The dipole moment μ_z of bromomethane from energy bounds alone

Bromomethane, H₃CBr, has C–Br in that order along the threefold axis z, and one H in the yz plane. It has C–H = 1.10 Å, C–Br = 1.95 Å and ∠HCBr = 108°. Ĥ is the Coulomb Hamiltonian of 12 electrons (32 more are frozen) in 9 orbitals: 9a₁² 5e⁴ 10a₁² 6e⁴ of Hartree–Fock (RHF) in cc-pVDZ, and the lowest 3 of the 4 virtual combinations closest to the STO-3G space. Its rounded integrals define a finite-basis problem, not the continuum one. Energies are in mEh, with totals counted from E(RHF) = −2612.000 Eh. The Fock levels are 9a₁ −894 (41% on Br), 5e −606 (52% on C), 10a₁ −501 (60% on Br), 6e −398 (94% on Br), 11a₁ 284 (57% on C) and 7e 601 (53% on H). Percentages are uncertified weights of orbitals on sets of like atoms and, below, of vectors in excitations i → a of the RHF determinant (only the largest are listed).

ψ is the lowest of 1292 ¹A′ states (in Cs), and A is the dipole moment μ_z, Σqz over all charges q, about the centre of nuclear charge (in D). Operators are projected on these states. Enclose ⟨A⟩ in ψ from the concavity of the lowest energy of Ĥ + λA, using a sharp floor under the second level and these trial states, found anew at each λ in fixed orbitals: configuration interaction truncated by excitation rank. Bounds are rounded outwards. Widths are taken from the printed bounds; other table entries, intermediate steps and diagnostics use unrounded values.

As exceptions, the worked example's bounds on ⟨A⟩, its δ, each λ* and ratios quoted in the text come from the printed numbers. The Ritz bound U is rounded up, and Temple's L down.

Shell by shell, RHF gives −37.128 (frozen electrons) + 2×3.879 (9a₁) + 4×7.514 (5e) + 2×1.318 (10a₁) − 4×1.362 (6e) ≈ −2.13. A's spectrum lies between A₋ = −17 and A₊ = 51.5. With ψ as a trial state, the lowest ¹A′ level of Ĥ + λ(A + 2.1) obeys E₀(λ) ≤ E₀(0) + λ(⟨A⟩ + 2.1). So ⟨A⟩ is enclosed by a Ritz bound U ≥ E₀(0) and Temple's L = E − σ²/(β − E) ≤ E₀(±λ), where E and σ are a trial state's mean energy and spread. β is the second level (at λ = 0, 93% 6e → 11a₁) rounded down, and is proved by an untimed Cholesky factorization after lifting the lowest state. λ is in mEh per D.

CISDT (394 functions) has U = −43.44. At λ = 10, L = −46.961 − 46.183²/(321 + 46.961) ≈ −52.76, so ⟨A⟩ ≥ −2.1 + (−52.76 + 43.44)/10 ≈ −3.1. At λ = −10, L = −52.005 − 51.891²/(259 + 52.005) ≈ −60.67, so ⟨A⟩ ≤ −2.1 + (−43.44 + 60.67)/10 ≈ −0.3.
λ | E | σ | β | L | ⟨A⟩
−50 | −207.64 | 54.0 | 32 | −219.82 | ≤ 1.5
−20 | −72.74 | 52.7 | 216 | −82.37 | ≤ −0.1
−10 | −52.00 | 51.9 | 259 | −60.67 | ≤ −0.3
−5 | −46.20 | 51.0 | 278 | −54.23 | ≤ 0.1
−2 | −44.18 | 50.3 | 289 | −51.77 | ≤ 2.1
0 | −43.44 | 49.7 | 295 | −50.75 | –
2 | −43.18 | 49.1 | 301 | −50.20 | ≥ −5.5
5 | −43.70 | 48.1 | 310 | −50.25 | ≥ −3.5
10 | −46.96 | 46.2 | 321 | −52.76 | ≥ −3.1
20 | −62.27 | 41.9 | 327 | −66.79 | ≥ −3.3
50 | −172.27 | 39.5 | 174 | −176.78 | ≥ −4.8

Summed over excited states, the uncertified curvature −E₀″(0) is χ = 2×5.48²/547 (91% 10a₁ → 11a₁) + 2×1.74²/710 (86% 6e → 7e) + … ≈ 0.121. If the uncertainty δ = U − L(0) = 7.31 and χ stayed constant, ±λ would give a width of 2δ/λ + χλ, which is least, 2.7, at λ* = √(14.62/0.121) ≈ 11. Of the actual 2.8, rounding aside, about 48% comes from the errors of L, 45% from curvature and the rest from the error of U.

For each trial space, trying round λ in a range set by λ*, the excitation gap and A's spread, and with the width in units of 0.285, the distance from RHF's −2.125 to the uncertified true −1.840:
trial | dimension | ms each | δ | λ* | best λ tried | lower | upper | width
RHF | 1 | <0.1 | 240 | 63 | ±20 | −16 | 18 | 120
CISD | 102 | 0.6 | 9.8 | 13 | ±10 | −3.5 | 0.0 | 12
CISDT | 394 | 5 | 7.3 | 11 | ±10 | −3.1 | −0.3 | 9.8
CISDTQ | 879 | 58 | 0.16 | 1.6 | ±2 | −2.04 | −1.64 | 1.4
CISDTQ5 | 1197 | 180 | 0.041 | 0.82 | ±1 | −1.95 | −1.73 | 0.77

From CISDT to CISDTQ5, δ shrinks 180-fold and the width 13-fold. The RHF value, −2.125, is first excluded by CISDTQ, and CISDTQ5 proves that correlation in this space raises ⟨A⟩ by 0.17 to 0.40 D. ⟨A⟩ is negative, as CISDT is the first to prove. Of the uncertified shift, 0.285, changes of occupation (chiefly 5e −0.028, 10a₁ −0.027, 6e −0.003, 11a₁ +0.029 and 7e +0.031) supply 0.088. The other 0.197 is off-diagonal, A_pq times the density matrix, with its largest terms from 10a₁–11a₁ (2×4.09×0.0252 ≈ 0.21) and 5e–6e (4×2.43×(−0.00348) ≈ −0.034).

Varying C–Br, with new orbitals but λ kept near its best value above, CISDTQ5 gives:
C–Br | RHF value | β − U | δ | λ | lower | upper
1.70 Å | −1.65 | 475 | 0.018 | ±0.5 | −1.58 | −1.46
1.95 Å | −2.13 | 339 | 0.041 | ±1 | −1.95 | −1.73
2.30 Å | −3.23 | 207 | 0.11 | ±1 | −2.65 | −2.23
2.60 Å | −4.44 | 134 | 0.23 | ±1 | −3.18 | −2.45
3.10 Å | −6.63 | 69 | 0.66 | ±2 | −3.6 | −2.0

So ⟨A⟩ falls at each step up to 2.30 Å.